Proving the ground-state spin of a dimer of edge-sharing t₂g ions with two electrons as Hund's coupling varies

The cluster has six orbitals and two electrons, with model parameters in eV:
- ion A: orbitals xz, yz and xy at ε = 0; U = 4, J = 0.8
- ion B: orbitals xz, yz and xy at ε = −2; U = 4, J = 0.8
Each atom has Σ εᵢnᵢ + U Σ nᵢ↑nᵢ↓, plus Kanamori's (U − 5J/2)nᵢnⱼ − 2J Sᵢ·Sⱼ + J(c†ᵢ↑c†ᵢ↓cⱼ↓cⱼ↑ + h.c.) for each pair of its orbitals. The hopping −t Σσ (c†ᵢσ cⱼσ + h.c.) has t = 0.4 for A(xy)–B(xy); t = −0.2 for A(xz)–B(yz) and A(yz)–B(xz).

Let H(λ) be this Hamiltonian with J multiplied by λ. E(S) is the finite model's lowest energy with two electrons and total spin S. Which spin is lowest at each point of 0.2 ≤ λ ≤ 0.8?

Lower bounds are rounded down, intervals where the spin is proved are rounded inwards, and those that contain a crossing outwards. Percentages come from the printed intervals.

Values on a grid prove nothing in between, but each E is a minimum of functions linear in λ, and so is concave. It therefore lies above the chord through any two lower bounds, between their points, and below the straight line ⟨H(λ)⟩ of any one trial state, whose slope is that state's energy of the J terms per unit λ. The lower bounds below come from verified Cholesky factorizations (the numbers of multiplets are 21 for S = 0 and 15 for S = 1; 0.07 s in all), and the lines from the lowest state at each point, rounded upwards.

λ | E(0) ≥ | line above E(0) | E(1) ≥ | line above E(1)
0.2 | −2.1991 | −2.1955 − 0.0173λ | −2.1449 | −2.1111 − 0.1688λ
0.45 | −2.2058 | −2.1896 − 0.0357λ | −2.2047 | −2.0539 − 0.3349λ
0.5 | −2.2077 | −2.188 − 0.0392λ | −2.2228 | −2.0266 − 0.3922λ
0.8 | −2.2226 | −2.1739 − 0.0608λ | −2.4254 | −1.5791 − 1.0576λ

The lines above E(1) from λ = 0.5 and 0.8 meet at λ ≈ 0.67253, at a height of −2.2904. The rival chord, under E(0), is at −2.2163 there and clears both ends too, so S = 1 on that whole interval. Between λ = 0.2 and 0.45, the chord under E(1) minus the line −2.1955 − 0.0173λ above E(0) goes from 0.05406 to −0.001415, which gives S = 0 from 0.2 up to 0.443. Between λ = 0.5 and 0.45, the chord under E(0) minus the line −2.0266 − 0.3922λ above E(1) goes from 0.0150 to −0.00271, which gives S = 1 from 0.5 down to 0.458. The points were chosen one at a time, each near the middle of a long stretch that was still open. Using every interval's chords and the lines from its two ends, they decide this much:

point added | proved | share of the range left open
0.2 and 0.8 | S = 0 on (0.2, 0.32); S = 1 on (0.602, 0.8) | 47%
0.5 | S = 0 on (0.2, 0.431); S = 1 on (0.459, 0.8) | 4.7%
0.45 | S = 0 on (0.2, 0.4529); S = 1 on (0.4541, 0.8) | 0.20%

The singlet and the triplet cross somewhere in 0.4529 ≤ λ ≤ 0.4541. At λ = 0.45 their lines' slopes are −0.0357 and −0.3349, so raising λ favours the triplet.